Sharing out the kinetic energy in He₂H₃⁶⁺ as a piece of the face-centred cubic lattice

Nuclei 1–5, of charges 2, 1, 1, 2, 1, are fixed at (0,0,2), (0,1,1), (1,1,0), (1,1,2) and (2,2,2), in units of 0.8/√2. An electron in ℝ³, at distances r₁, …, r₅ from them, has H = −½Δ − 2/r₁ − 1/r₂ − 1/r₃ − 2/r₄ − 1/r₅ in atomic units. How well do fragments of fewer than 5 nuclei bound its ground energy E from below?

Bounds are rounded outwards (lower ones down, upper ones up). Gaps, and the percentages of them closed, come from the printed bounds.

The point group is C₁, and no two sites are equivalent. The distances are
site | to 1 | to 2 | to 3 | to 4 | to 5
1 | 0 | 0.8 | 1.39 | 0.8 | 1.6
2 | 0.8 | 0 | 0.8 | 0.8 | 1.39
3 | 1.39 | 0.8 | 0 | 1.13 | 1.39
4 | 0.8 | 0.8 | 1.13 | 0 | 0.8
5 | 1.6 | 1.39 | 1.39 | 0.8 | 0

If H is an average of Hamiltonians with charges on fewer sites, E is at least the average of their ground energies, since H's ground state is a trial state for each of these fragments. Single atoms do best with charge 7 each and the weights 2/7, 1/7, 1/7, 2/7 and 1/7, which gives E ≥ −24.5. For more sites, a search with linear programs picks weights, and charges in steps of 0.5. Beyond pairs it skips some sets of sites, favouring the most spread out. Pairs are certified in spheroidal coordinates, larger fragments by Birman–Schwinger.

With nearest-neighbour pairs:
−½Δ − 4/r₁ − 3/r₂ (sites 0.8 apart) ≥ −12.09, weight 1/12
−½Δ − 4/r₁ − 3/r₄ (sites 0.8 apart) ≥ −12.09, weight 5/12
−½Δ − 3/r₂ − 4/r₃ (sites 0.8 apart) ≥ −12.09, weight 1/4
−½Δ − 3/r₄ − 4/r₅ (sites 0.8 apart) ≥ −12.09, weight 1/4
The charges add up: (1/12)(4) + (5/12)(4) = 2 on {1}; (1/12)(3) + (1/4)(3) = 1 on {2}; (1/4)(4) = 1 on {3}; (5/12)(3) + (1/4)(3) = 2 on {4}; (1/4)(4) = 1 on {5}. So E ≥ −(1/12)(12.09) − (5/12)(12.09) − (1/4)(12.09) − (1/4)(12.09) ≥ −12.09.

With all pairs:
−½Δ − 3.5/r₁ − 3.5/r₃ (sites 1.39 apart) ≥ −8.99, weight 1/7
−½Δ − 3.5/r₁ − 3.5/r₄ (sites 0.8 apart) ≥ −11.54, weight 1/7
−½Δ − 3.5/r₁ − 3.5/r₅ (sites 1.6 apart) ≥ −8.51, weight 2/7
−½Δ − 3.5/r₂ − 3.5/r₄ (sites 0.8 apart) ≥ −11.54, weight 2/7
−½Δ − 3.5/r₃ − 3.5/r₄ (sites 1.13 apart) ≥ −9.80, weight 1/7
The charges add up: (1/7)(3.5) + (1/7)(3.5) + (2/7)(3.5) = 2 on {1}; (2/7)(3.5) = 1 on {2}; (1/7)(3.5) + (1/7)(3.5) = 1 on {3}; (1/7)(3.5) + (2/7)(3.5) + (1/7)(3.5) = 2 on {4}; (2/7)(3.5) = 1 on {5}. So E ≥ −(1/7)(8.99) − (1/7)(11.54) − (2/7)(8.51) − (2/7)(11.54) − (1/7)(9.80) ≥ −10.07.

With triples:
−½Δ − 2.5/r₁ − 2.5/r₂ − 3/r₅ (sites 0.8, 1.6, 1.39 apart) ≥ −9.08, weight 11/45
−½Δ − 2/r₁ − 2/r₃ − 2.5/r₄ (sites 1.39, 0.8, 1.13 apart) ≥ −7.72, weight 4/9
−½Δ − 2.5/r₁ − 2.5/r₃ − 2.5/r₄ ≥ −9.10, weight 2/45
−½Δ − 2.5/r₁ − 2.5/r₄ − 1.5/r₅ (sites 0.8, 1.6, 0.8 apart) ≥ −8.33, weight 4/45
−½Δ − 2.5/r₁ − 2.5/r₄ − 2/r₅ ≥ −8.89, weight 1/15
−½Δ − 3.5/r₂ − 3.5/r₄ (sites 0.8 apart) ≥ −11.54, weight 1/9
The charges add up: (11/45)(2.5) + (4/9)(2) + (2/45)(2.5) + (4/45)(2.5) + (1/15)(2.5) = 2 on {1}; (11/45)(2.5) + (1/9)(3.5) = 1 on {2}; (4/9)(2) + (2/45)(2.5) = 1 on {3}; (4/9)(2.5) + (2/45)(2.5) + (4/45)(2.5) + (1/15)(2.5) + (1/9)(3.5) = 2 on {4}; (11/45)(3) + (4/45)(1.5) + (1/15)(2) = 1 on {5}. So E ≥ −(11/45)(9.08) − (4/9)(7.72) − (2/45)(9.10) − (4/45)(8.33) − (1/15)(8.89) − (1/9)(11.54) ≥ −8.68.

With quadruples:
−½Δ − 2/r₁ − 2/r₂ − 2/r₄ − 1.5/r₅ (sites 0.8, 0.8, 1.6, 0.8, 1.39, 0.8 apart) ≥ −9.19, weight 1/2
−½Δ − 2/r₁ − 2/r₃ − 2/r₄ − 0.5/r₅ (sites 1.39, 0.8, 1.6, 1.13, 1.39, 0.8 apart) ≥ −7.12, weight 1/2
The charges add up: (1/2)(2) + (1/2)(2) = 2 on {1}; (1/2)(2) = 1 on {2}; (1/2)(2) = 1 on {3}; (1/2)(2) + (1/2)(2) = 2 on {4}; (1/2)(1.5) + (1/2)(0.5) = 1 on {5}. So E ≥ −(1/2)(9.19) − (1/2)(7.12) ≥ −8.16.

All 5 nuclei together, with 8 Sturmian shells each, give −8.052 ≤ E ≤ −8.021 in 1.8 s. Gaps are measured from −8.021.
fragments | site sets tried | lower | gap/(−E) | previous gap closed | added time
atoms | 5 | −24.5 | 205% | – | –
nearest-neighbour pairs | 5 | −12.09 | 51% | 75% | 0.4 s
all pairs | 10 | −10.07 | 26% | 50% | 0.3 s
triples | 7 | −8.68 | 8.2% | 68% | 12 s
quadruples | 4 | −8.16 | 1.7% | 79% | 20 s

By weight, the chosen pairs are 1.16 apart, against 1.09 over all 10 pairs. Searching again without one pair takes −10.07 to −10.74 for {1,4}, −10.36 for {3,4}, −10.20 for {1,5}, −10.20 for {2,4} and −10.18 for {1,3}. The pair bound lets each fragment choose its own state, with these uncertified moments:
state | ⟨−½Δ⟩ | ⟨1/r⟩ at 1 | ⟨1/r⟩ at 2 | ⟨1/r⟩ at 3 | ⟨1/r⟩ at 4 | ⟨1/r⟩ at 5
{1,3}, charges 3.5, 3.5 | 5.39 | 2.05 | – | 2.05 | – | –
{1,4}, charges 3.5, 3.5 | 6.01 | 2.51 | – | – | 2.51 | –
{1,5}, charges 3.5, 3.5 | 5.53 | 2.01 | – | – | – | 2.01
{2,4}, charges 3.5, 3.5 | 6.01 | – | 2.51 | – | 2.51 | –
{3,4}, charges 3.5, 3.5 | 5.37 | – | – | 2.17 | 2.17 | –
all 5 | 3.0 | 1.70 | 1.50 | 0.950 | 2.10 | 0.966
On average they pay 5.69 of kinetic energy for 15.8 of attraction, where the real state pays 3.0 for 11.0.

The nuclei repel by at least 19.65, so the −12.09 from nearest-neighbour pairs, unlike the atoms' bound, puts this geometry above −2, the energy of He⁺ and 4 distant bare nuclei.